Handy–Bessis bounds for the well x⁴ + x² + 0.5x

A particle on the whole line has H = p² + V, with V = x⁴ + x² + 0.5x and ħ = 2m = 1. Bound the lowest level, E₀.

Bounds, including derived ones, are rounded outwards (lower ones down, upper ones up). Widths come from the printed numbers.

The lowest state has no node, so μₜ = ∫xᵗψ dx are the moments of a positive measure. For a test function h, (H − E)h = R with
  R = −h″ + (x⁴ + x² + 0.5x − E)h.
At E = E₀, ∫Rψ dx = 0. Taking h = xᵗ gives
  μₜ₊₄ + μₜ₊₂ + 0.5μₜ₊₁ − Eμₜ − t(t − 1)μₜ₋₂ = 0
With μ₀ = 1, in terms of E, μ₁, μ₂ and μ₃,
  μ₄ = E − 0.5μ₁ − μ₂
  μ₅ = Eμ₁ − 0.5μ₂ − μ₃
  μ₆ = 2 − E + 0.5μ₁ + μ₂ + Eμ₂ − 0.5μ₃
  μ₇ = −0.5E + 6.25μ₁ − Eμ₁ + μ₂ + μ₃ + Eμ₃

Their Hankel matrix must be positive. For instance,
  μ₂μ₄ − μ₃² = Eμ₂ − 0.5μ₁μ₂ − μ₂² − μ₃² ≥ 0
  μ₄μ₆ − μ₅² = 2E − E² − μ₁ + Eμ₁ − 2μ₂ + 2Eμ₂ + E²μ₂ − 0.5Eμ₃ − 0.25μ₁² − E²μ₁² − μ₁μ₂ + 0.5Eμ₁μ₂ + 0.25μ₁μ₃ + 2Eμ₁μ₃ − 1.25μ₂² − Eμ₂² − 0.5μ₂μ₃ − μ₃² ≥ 0
Where that fails, some h has R > 0, which the integral above forbids at E₀. At E = 0.9,
  h = x⁴ − 6x² + 11.7
  h″ = 12x² − 12
  R = x⁸ − 5x⁶ + 0.5x⁵ + 4.8x⁴ − 3x³ + 5.1x² + 5.85x + 1.47
R is positive, with minimum 0.23 at x ≈ −0.375. As h > 0 too, the local energy E + R/h exceeds E, and E₀ > 0.9 (Barta).
At E = 1.5,
  h = x⁶ + x⁵ − 10x⁴ − 5x³ + 39.6x² + 7.2x − 53.7
  h″ = 30x⁴ + 20x³ − 120x² − 30x + 79.2
  R = x¹⁰ + x⁹ − 9x⁸ − 3.5x⁷ + 28.6x⁶ − 4.3x⁵ − 31.6x⁴ + 14.5x³ + 10.5x² − 7.65x + 1.35
R is positive, with minimum 0.13 at x ≈ 0.342. Here h changes sign at x ≈ −1.73 and 1.58. Kept only where h < 0, so that hR < 0, the test function is a trial state of energy below E, so E₀ < 1.5.
The table has the best bounds found as more moments are used, each with an exactly checked h. Diagonalization guides the search for E. The interval's width is relative to the first excitation energy, E₁ − E₀ ≈ 3.27.

moments up to | matrix size | E₀ | width | seconds
x⁴ | 3 | ≥ −0.1 | — | 0.02
x⁶ | 4 | ≥ −0.1 | — | 0.02
x⁸ | 5 | ≥ 1.04 | — | 0.02
x¹⁰ | 6 | [1.08, 1.49] | 0.13 | 0.02
x¹² | 7 | [1.30, 1.44] | 0.043 | 0.05
x¹⁴ | 8 | [1.342, 1.42] | 0.024 | 0.05
x¹⁶ | 9 | [1.343, 1.378] | 0.011 | 0.06
x²⁰ | 11 | [1.3671, 1.3697] | 8.0×10⁻⁴ | 0.06
x²⁴ | 13 | [1.36881, 1.36924] | 1.3×10⁻⁴ | 0.1
x²⁸ | 15 | [1.368935, 1.368979] | 1.3×10⁻⁵ | 0.2
x³² | 17 | [1.3689409, 1.3689452] | 1.3×10⁻⁶ | 0.1
x⁴⁰ | 21 | [1.36894368, 1.36894373] | 1.5×10⁻⁸ | 0.3

Any positive factor may multiply both the measure and the test function, which changes the recursion. With moments up to x¹², and factors scaled to the diagonalized state's size:

factor | E₀ | width
exp(−0.3x²) | [1.30, 1.386] | 0.026
exp(−0.8x²) | [1.3663, 1.382] | 0.0048
exp(−2x²) | [1.17, 1.44] | 0.083

With the factor exp(−0.8x²),
  R = −h″ + 3.2xh′ + (x⁴ − 1.56x² + 0.5x + 1.6 − E)h
  μₜ₊₄ − 1.56μₜ₊₂ + 0.5μₜ₊₁ + [1.6(2t + 1) − E]μₜ − t(t − 1)μₜ₋₂ = 0
At E = 1.33,
  h = x⁶ + x⁵ − 10x⁴ − x³ + 17x² − 20x + 127
  h′ = 6x⁵ + 5x⁴ − 40x³ − 3x² + 34x − 20
  h″ = 30x⁴ + 20x³ − 120x² − 6x + 34
  R = x¹⁰ + x⁹ − 11.56x⁸ − 2.06x⁷ + 52.57x⁶ − 7.17x⁵ − 60.72x⁴ + 9.83x³ + 25.27x² + 0.1x + 0.29
R is positive, with minimum 0.29 at x ≈ −0.00198. Also h > 0, so E₀ > 1.33.
At E = 1.42,
  h = x⁴ − 1.2x² + 2x − 12
  h′ = 4x³ − 2.4x + 2
  h″ = 12x² − 2.4
  R = x⁸ − 2.76x⁶ + 2.5x⁵ + 2.852x⁴ − 3.72x³ − 0.176x² + 0.76x + 0.24
R is positive, with minimum 0.11 at x ≈ −0.256. Here h changes sign at x ≈ −2.16 and 1.88, so E₀ < 1.42.

moments up to | E₀ with this factor | width | seconds
x⁴ | ≥ 0.5 | — | 0.01
x⁶ | [1.18, 2.0] | 0.25 | 0.01
x⁸ | [1.18, 1.407] | 0.069 | 0.02
x¹⁰ | [1.344, 1.384] | 0.012 | 0.02
x¹² | [1.3663, 1.382] | 0.0048 | 0.02
x¹⁴ | [1.3664, 1.3697] | 0.0010 | 0.03
x¹⁶ | [1.36847, 1.36913] | 2.0×10⁻⁴ | 0.04
x²⁰ | [1.368918, 1.368956] | 1.2×10⁻⁵ | 0.06
x²⁴ | [1.36894327, 1.3689462] | 9.0×10⁻⁷ | 0.08
x²⁸ | [1.36894358, 1.36894374] | 4.9×10⁻⁸ | 0.1

Together, these bounds put E₀ in [1.36894368, 1.36894373].

Perturbation theory about the oscillator 2.56x², whose lowest state is exp(−0.8x²), multiplies that state by 1 + h₁ + h₂ + …, with
  h₁ = (−400x + 249x² − 200x⁴)/2560
  h₂ = (6000x + 1782195x² − 395200x³ + 562506x⁴ + 960000x⁵ − 197600x⁶ + 240000x⁸)/78643200
Its partial sums, of the terms as rounded, compare with the best bounds on E₀ as follows.

order | energy term | sum | (sum − nearer bound)/(E₁ − E₀)
0 and 1 | 1799/1280 ≈ 1.40547 | 1.40547 | 0.011
2 | ≈ −0.04532 | 1.36015 | −0.0027
3 | ≈ 0.01962 | 1.37977 | 0.0033
4 | ≈ −0.02621 | 1.35356 | −0.0047
5 | ≈ 0.04270 | 1.39626 | 0.0084
6 | ≈ −0.08550 | 1.31076 | −0.018

Let E* be the lowest level for V = x⁴ + x² + 0.25x. With test functions exp(−0.8x²) h,
  R = −h″ + 3.2xh′ + (x⁴ − 1.56x² + 0.25x + 1.6 − E)h
  μₜ₊₄ − 1.56μₜ₊₂ + 0.25μₜ₊₁ + [1.6(2t + 1) − E]μₜ − t(t − 1)μₜ₋₂ = 0
  μ₄ = −1.6 + E − 0.25μ₁ + 1.56μ₂
  μ₅ = −4.8μ₁ + Eμ₁ − 0.25μ₂ + 1.56μ₃
  μ₆ = (−1240 + 3900E − 975μ₁ − 13916μ₂ + 2500Eμ₂ − 625μ₃)/2500
At E = 1.36,
  h = x⁶ + 0.4x⁵ − 10x⁴ + 14x² − 10x + 118
  h′ = 6x⁵ + 2x⁴ − 40x³ + 28x − 10
  h″ = 30x⁴ + 8x³ − 120x² + 28
  R = x¹⁰ + 0.4x⁹ − 11.56x⁸ − 0.374x⁷ + 49.14x⁶ − 6.004x⁵ − 64.24x⁴ + 11.1x³ + 26.38x² − 4.9x + 0.32
R is positive, with minimum 0.096 at x ≈ 0.0913. Also h > 0, so E* > 1.36.
At E = 1.42,
  h = x⁴ − 1.2x² + x − 13
  h′ = 4x³ − 2.4x + 1
  h″ = 12x² − 2.4
  R = x⁸ − 2.76x⁶ + 1.25x⁵ + 1.852x⁴ − 1.86x³ + 0.634x² + 0.13x + 0.06
R is positive, with minimum 0.055 at x ≈ −0.0753. Here h changes sign at x ≈ −2.13 and 1.99, so E* < 1.42.
Moments up to x²⁸ put E* in [1.38649158, 1.38649172], and E* − E₀ in [0.01754785, 0.01754804].